A particle in a floor plan of ten rectangles

A · · ·
B C · ·
D E F G
H I · J

The columns are 2, 4, 3 and 4 wide, and the rows, from the top, 1, 3, 2 and 2 high. Bound the lowest eigenvalue λ of the continuum −∇² in the lettered region, with ψ = 0 on its walls. Which shared edges matter most to the lower bound?

Bounds are rounded outwards (lower ones down, upper ones up). Gaps and losses come from the printed bounds.

Enlarging the region lowers λ, so the enclosing 13×8 box gives λ ≥ π²(1/169 + 1/64) ≥ 0.2126. Rounding it into a disc of the same area 66 also lowers it (Faber–Krahn), so λ ≥ 2.4048²π/66 ≥ 0.2752. Along a wall-to-wall chord of length ℓ, the kinetic energy is at least π²/ℓ² per unit probability. Summed over the axis-parallel chords through a point, 1/ℓ² is 1/169 + 1/64 = 233/10816 in D; 1/169 + 1/49 = 218/8281 in E; 1/64 + 1/36 = 25/576 in B and H; 1/49 + 1/36 = 85/1764 in C and I; 1/169 + 1/16 = 185/2704 in G; 1/16 + 1/16 = 1/8 in J; and no less in A and F. So λ ≥ 233π²/10816 ≥ 0.2126.

The inscribed 6×7 rectangle BCDEHI gives λ ≤ 85π²/1764 ≤ 0.4756. A better trial state mixes the normalized ground states of two rectangles, each extended by zero: u₁ on BCDEHI (6×7, level 0.4756) and u₂ on DEFG (13×2, level 2.526). Where they overlap, (∫uᵢuⱼ, ∫∇uᵢ·∇uⱼ) is (0.355, 0.0923) for u₁u₂. These are rounded to the safe side, and ψ = 25u₁ + u₂ has ∫ψ² ≥ 643.75 and ∫|∇ψ|² ≤ 304.391, so λ ≤ 0.4729.

Hersch's method gives each shared edge its own number p, and adds p∫ψ² over that edge to the energy on one side and −p∫ψ² on the other, which changes nothing in total. Each rectangle then separates into intervals with these Robin coefficients at their ends (∞ at walls), and λ is at least the lowest rectangle's level. The table gives each interval's two coefficients and its ground state, with rounded constants and coordinates measured within the rectangle, and adds up the exact levels, each rounded down.

rectangle | x ends: ground state | y ends: ground state | level ≥
A | (∞, ∞): sin(πx/2) | (−1.59, ∞): sinh(1.41(1−y)) | 2.467 − 1.993 = 0.474
B | (∞, −0.28): sin(0.550x) | (−0.08, 1.59): sin(0.376(3−y) + 0.23) | 0.302 + 0.141 = 0.443
C | (0.28, ∞): sin(0.517(4−x)) | (−0.13, ∞): sin(0.425(3−y)) | 0.267 + 0.180 = 0.447
D | (∞, −0.31): sin(0.514x) | (0.32, 0.08): cos(0.420y − 0.65) | 0.264 + 0.176 = 0.440
E | (0.31, 1.42): sin(0.462(4−x) + 0.31) | (0.39, 0.13): cos(0.476y − 0.69) | 0.213 + 0.226 = 0.439
F | (−1.42, 0.81): cosh(1.42(3−x) + 0.65) | (∞, ∞): sin(πy/2) | −2.017 + 2.467 = 0.450
G | (−0.81, ∞): sinh(0.807(4−x)) | (0.61, ∞): sin(1.05(2−y)) | −0.653 + 1.099 = 0.446
H | (∞, −0.36): sin(0.446x) | (∞, −0.32): sin(0.501y) | 0.198 + 0.251 = 0.449
I | (0.36, ∞): sin(0.540(4−x)) | (∞, −0.39): sin(0.397y) | 0.291 + 0.157 = 0.448
J | (∞, ∞): sin(πx/4) | (∞, −0.61): sinh(0.415y) | 0.616 − 0.173 = 0.443

Hence λ ≥ 0.439, set by E. Subdividing tightens this. Each row below uses the optimal p on its grid for the lower bound, and Rayleigh–Ritz with piecewise biquadratic functions for the upper one. Graded parts grow as 1:3:5:… from both ends.

parts per side | numbers p | functions | lower | upper | gap/upper | time
1 | 11 | 23 | 0.443 | 0.463 | 4.3% | 7 ms
2 equal | 62 | 125 | 0.447 | 0.458 | 2.4% | 20 ms
4 equal | 284 | 569 | 0.4510 | 0.4566 | 1.2% | 40 ms
8 equal | 1208 | 2417 | 0.4534 | 0.4561 | 0.59% | 0.1 s
8 graded | 1208 | 2417 | 0.4547 | 0.4559 | 0.26% | 0.1 s
16 graded | 4976 | 9953 | 0.45546 | 0.45579 | 0.072% | 0.5 s

The certificate's 0.439 closes 91% of the gap between Faber–Krahn's 0.2752 and the upper bound 0.45579.

The undivided rectangles give 0.4437 with optimal p. Here one edge at a time is held at p = 0, a plain Neumann cut, and the others are re-optimized.

edge | size of its best p | λ ≥ | loss
E–I | 0.39 | 0.3603 | 0.0834
E–F | 1.42 | 0.3695 | 0.0742
C–E | 0.14 | 0.4108 | 0.0329
D–E | 0.31 | 0.4127 | 0.0310
B–C | 0.28 | 0.4170 | 0.0267
A–B | 1.60 | 0.4288 | 0.0149
H–I | 0.36 | 0.4341 | 0.0096
D–H | 0.32 | 0.4366 | 0.0071
B–D | 0.07 | 0.4431 | 0.0006
F–G | 0.81 | 0.4437 | <0.0001
G–J | 0.61 | 0.4437 | <0.0001

The largest p, 1.60 at A–B, isn't the most needed: its two rectangles hold 6.9% of the best trial state, and those of E–I hold 53%.